Certifying the spin gap of a C₁₂H₁₂ non-Kekulé diradical with one square in the extended Hubbard model

The molecule is C₁₂H₁₂, with the SMILES [CH2]C([CH2])=C1C=CC1=CC=CC=C. Its 12 carbons, numbered in that order, have one π orbital each, and the 12 bonds are 1–2–3, 4–5–…–12, 2–4 and 4–7. The Hamiltonian is H = −t Σ hᵢⱼ + U Σ nᵢ↑nᵢ↓ + V Σ (nᵢ − 1)(nⱼ − 1), where hᵢⱼ = Σσ (c†ᵢσ cⱼσ + h.c.) hops along a bond. Here t = 1, U = 4 and V = 1.5 on the bonds, so energies are in units of t.

For 12 π electrons in this finite lattice model, E(S) is the lowest energy with total spin S. Which spin lies lowest, and by how much?

Bounds are rounded outwards (lower ones down, upper ones up). Gaps and ratios come from the rounded numbers.

The Hückel levels are ±2.352, ±1.757, ±1.468, ±1.051, ±0.351 and 0 (twice), so 12 free electrons leave an open shell, with two in the two orbitals at 0. That level is spanned by |1⟩ − |3⟩ and |1⟩ − |4⟩ + |6⟩. Atoms 1, 3, 4, 6, 8, 10 and 12 form one sublattice, against five in the other, so Ovchinnikov's rule suggests S = 1. The table has the first four of the seven possible spins.

S | multiplets | free electrons | E(S) ≤ (Lanczos vector)
0 | 226,512 | −13.96 | −8.064
1 | 382,239 | −13.96 | −8.260
2 | 196,625 | −13.26 | −7.742
3 | 44,044 | −11.15 | −6.438

The trial states suggest Δ = E(0) − E(1) ≈ 0.196, but a positive lower bound on Δ needs a lower bound on E(0) above −8.260. We minimize ⟨H⟩ over moments for which ⟨A†B⟩ is a positive semidefinite matrix, and verify the dual solution in interval arithmetic. The sector enters as ⟨A†Z⟩ = 0 for Z = Σnᵢ − 12 and the total Sᶻ − S and S⁺, which annihilate a multiplet's top state. Moments are averaged over particle–hole conjugation and the symmetry (1↔3). Rung 0 draws A and B from 1, cᵢσ, nᵢ, nᵢ↑nᵢ↓, cᵢ↑cᵢ↓ and the spins Sᵢ, and each later rung adds a family, all together with adjoints, spin-rotated images and i ↔ j.

rung | added | moments | seconds | E(0) ≥ | E(1) ≥ | Δ ≥ | Δ ≤
0 | – | 265 and 469 | 0.4 | −13.957 | −13.957 | −5.697 | 5.893
1 | nᵢ↓cᵢ↑ on the 12 atoms | 346 and 636 | 0.6 | −11.944 | −11.807 | −3.684 | 3.743
2 | c†ᵢσ cⱼσ′ and cᵢσ cⱼσ′ on the 12 bonds | 734 and 1561 | 4.2 | −9.421 | −9.281 | −1.161 | 1.217
3 | Sᶻᵢcⱼ↑ + S⁻ᵢcⱼ↓ on the 12 bonds | 1018 and 2130 | 8.7 | −9.080 | −8.989 | −0.820 | 0.925
4 | nᵢcⱼ↑ on the 12 bonds | 1470 and 3046 | 21 | −8.830 | −8.784 | −0.570 | 0.720
5 | c†ⱼ↓cᵢ↑cᵢ↓ on the 12 bonds | 2090 and 4296 | 48 | −8.743 | −8.707 | −0.483 | 0.643

No rung proves Δ > 0: the last leaves 0.679 between the bounds on E(0), which is 3.5 times the expected gap. The differences of each rung's two lower bounds, −0.137, −0.140, −0.091, −0.046 and −0.036 from rung 1 on, are only estimates, and rungs 1, 2, 3, 4 and 5 have the sign opposite to the trial states'.

Fixing Sᶻ = 0 alone could never prove this order, since the triplet has such a component too. At rung 3 the bound with no condition on the spin is −9.127, against −9.080 for S = 0.

Some uncertified moments at rung 5, beside the symmetry-averaged trial states', are:

moment | S = 0, optimum | S = 0, trial | S = 1, optimum | S = 1, trial
⟨Sᶻ₁⟩ | 0.000 | 0.000 | 0.315 | 0.354
⟨Sᶻ₂⟩ | 0.000 | 0.000 | −0.090 | −0.127
⟨Sᶻ₄⟩ | 0.000 | 0.000 | 0.157 | 0.250
⟨Sᶻ₅⟩ | 0.000 | 0.000 | −0.011 | −0.116
⟨Sᶻ₆⟩ | 0.000 | 0.000 | 0.149 | 0.233
⟨Sᶻ₇⟩ | 0.000 | 0.000 | −0.003 | −0.075
⟨Sᶻ₈⟩ | 0.000 | 0.000 | 0.044 | 0.081
⟨Sᶻ₉⟩ | 0.000 | 0.000 | −0.006 | −0.042
⟨h₁₂⟩ | 1.066 | 1.174 | 1.054 | 1.073
⟨h₂₄⟩ | 0.858 | 0.447 | 0.879 | 0.833
⟨h₄₅⟩ | 0.954 | 1.111 | 0.912 | 0.884
⟨h₄₇⟩ | 0.755 | 0.659 | 0.716 | 0.630
⟨h₅₆⟩ | 1.042 | 0.849 | 1.092 | 1.165
⟨h₆₇⟩ | 0.759 | 0.741 | 0.780 | 0.670
⟨h₇₈⟩ | 1.190 | 1.185 | 1.191 | 1.323
⟨h₈₉⟩ | 1.036 | 0.977 | 1.046 | 0.876
electrons per orbital at −1.051 | 1.832 | 1.803 | 1.829 | 1.815
electrons per orbital at −0.351 | 1.536 | 1.534 | 1.514 | 1.655
electrons per orbital at 0.000 | 1.000 | 1.000 | 1.000 | 1.000
electrons per orbital at 0.351 | 0.464 | 0.466 | 0.485 | 0.345

For other values of V the first rungs give these lower bounds on Δ.

V | E(1) ≤ | E(0) ≤ | difference | rung 1 | rung 2 | rung 3
0 | −6.497 | −6.356 | 0.141 | −1.231 | −1.101 | −0.389
0.5 | −6.997 | −6.843 | 0.154 | −1.816 | −1.075 | −0.458
1 | −7.575 | −7.403 | 0.172 | −2.593 | −1.088 | −0.576
2 | −9.138 | −8.962 | 0.176 | −5.430 | −1.547 | −1.505
4 | −23.068 | −23.068 | 0.000 | −6.318 | −1.883 | −1.883